Bounds on ground-state correlations in the spinless model with two repulsions on the zigzag ladder at n = 1/2

Spinless fermions move on an infinite one-dimensional lattice. The bonds are of three types:
  α (first neighbours): j–(j+1), with t = 1, V = 3
  β (second neighbours): j–(j+2), with t = 0.8, V = 2.4
  γ (farther pairs): j–(j+3), with t = 0, V = 1.5
Each site has six bonds.

  H = Σ_bonds [−t T_ij + V q_i q_j],

with T_ij = c†_i c_j + h.c. and q_i = n_i − ½. There are n = 1/2 fermions per site, and e is the ground-state energy per site. What can be proved about ⟨q_0 q_2⟩ and ⟨T_01⟩ and about other local means, in any ground state averaged over the translations and point symmetries of H?

Bounds and proved ranges are rounded outwards (lower ends down, upper ends up). Percentages and ratios come from the printed numbers.

The state's expectation values (moments) have the given density, and obey four more kinds of constraint. Minimizing and maximizing a mean over all symmetric moments that do so is a semidefinite program, whose dual certifies the range.

Positivity: ⟨O†O⟩ ≥ 0 for every O on one bond, and for all linear combinations of the following. Operators are taken from windows: those of radius 0 to 5, counted in bonds, around the sites 0 3 hold 2, 10, 16, 22, 28 and 34 sites. The largest supplies c_i. That of radius 1 supplies n_i; c†_i c_j; c_i c_j; q_i c_j; q_i c_l. Here a pair i, j is a bond; l is two bonds from i. Adjoints are included. Positivity is also imposed for all O on the sites 0 1 2 3 4 5. These involve 698 moments and give e ≥ −1.0677.

Energy: a ground state lies below every trial state. Uncorrelated sites, filled at random, have energy 0. A Hartree–Fock state in a quadrupled cell (densities that differ by up to 0.47 on equivalent sites) gives e ≤ −1.0064. Matrix-product states of bond dimension 16, 40 and 100 give e ≤ −1.0287, −1.0297 and −1.0298. So the moments' energy is held below −1.0298.

Stationarity: ⟨[H, O]⟩ = 0 for every number-conserving O. A search among O of low degree gave 15 independent equations with no new moments, raising the bound to −1.0674.

Stability: the state is a ground state of H − μN for some chemical potential μ, so ⟨O†[H − μN, O]⟩ ≥ 0. This is imposed for linear combinations of one-site operators from the window of radius 1. Since μ is unknown, they have to conserve N. For Hermitian O it is the sum rule ⟨[O, [H, O]]⟩ ≥ 0:
  O = q_0 gives 2⟨T_01⟩ + 1.6⟨T_02⟩ ≥ 0.

The table has the proved ranges as constraints are added, and then as some are weakened again.
constraints | ⟨q_0 q_2⟩ | ⟨T_01⟩ | seconds
single bonds and energy | −0.250 to 0.250 | −1.000 to 1.000 | <0.1
positivity and energy | −0.166 to 0.030 | 0.200 to 0.590 | 6
+ stationarity | −0.149 to 0.004 | 0.204 to 0.587 | 5
+ stability | −0.149 to 0.004 | 0.204 to 0.587 | 5
all four, with the mean-field ceiling −1.0064 | −0.162 to 0.028 | 0.156 to 0.622 | 5
no energy ceiling | −0.215 to 0.250 | −0.035 to 0.629 | 4
no energy ceiling and no stability | −0.215 to 0.250 | −0.623 to 0.629 | 4
For ⟨q_0 q_2⟩, stationarity narrows the range by 22%. With no ceiling it is 3.0 times as wide. For ⟨T_01⟩, stationarity narrows the range by 1.8%. With no ceiling it is 1.7 times as wide, and there stability cuts 47% of the range.

With all constraints, the proved ranges are these, beside uncertified values.
mean | bonds apart | proved range | best trial state | mean field
⟨T_01⟩ | 1 | 0.204 to 0.587 | 0.415 | 0.416
⟨T_02⟩ | 1 | 0.043 to 0.518 | 0.287 | 0.266
⟨T_03⟩ | 1 | −0.297 to −0.060 | −0.210 | −0.190
⟨T_04⟩ | 2 | −0.154 to 0.075 | −0.003 | 0.000
⟨T_05⟩ | 2 | −0.226 to 0.140 | −0.059 | −0.048
⟨T_06⟩ | 2 | −0.141 to 0.242 | 0.090 | 0.060
⟨T_09⟩ | 3 | −0.242 to 0.215 | −0.030 | −0.013
⟨T_08⟩ | 3 | −0.221 to 0.217 | 0.0003 | 0.000
⟨q_0 q_2⟩ | 1 | −0.149 to 0.004 | −0.072 | −0.079
⟨q_0 q_1⟩ | 1 | −0.113 to −0.015 | −0.059 | −0.054
⟨q_0 q_3⟩ | 1 | −0.067 to 0.010 | −0.024 | −0.017
⟨q_0 q_4⟩ | 2 | −0.006 to 0.129 | 0.060 | 0.055
⟨q_0 q_6⟩ | 2 | −0.133 to 0.072 | −0.044 | −0.057
⟨q_0 q_5⟩ | 2 | −0.066 to 0.081 | 0.003 | −0.001
⟨q_0 q_9⟩ | 3 | −0.177 to 0.179 | 0.003 | −0.00006
⟨q_0 q_7⟩ | 3 | −0.138 to 0.105 | −0.008 | −0.00002

The ranges exclude none of the mean-field values. The energy itself is known to 3.7% of the 1.0298 gained over the uncorrelated sites: −1.0674 ≤ e ≤ −1.0298.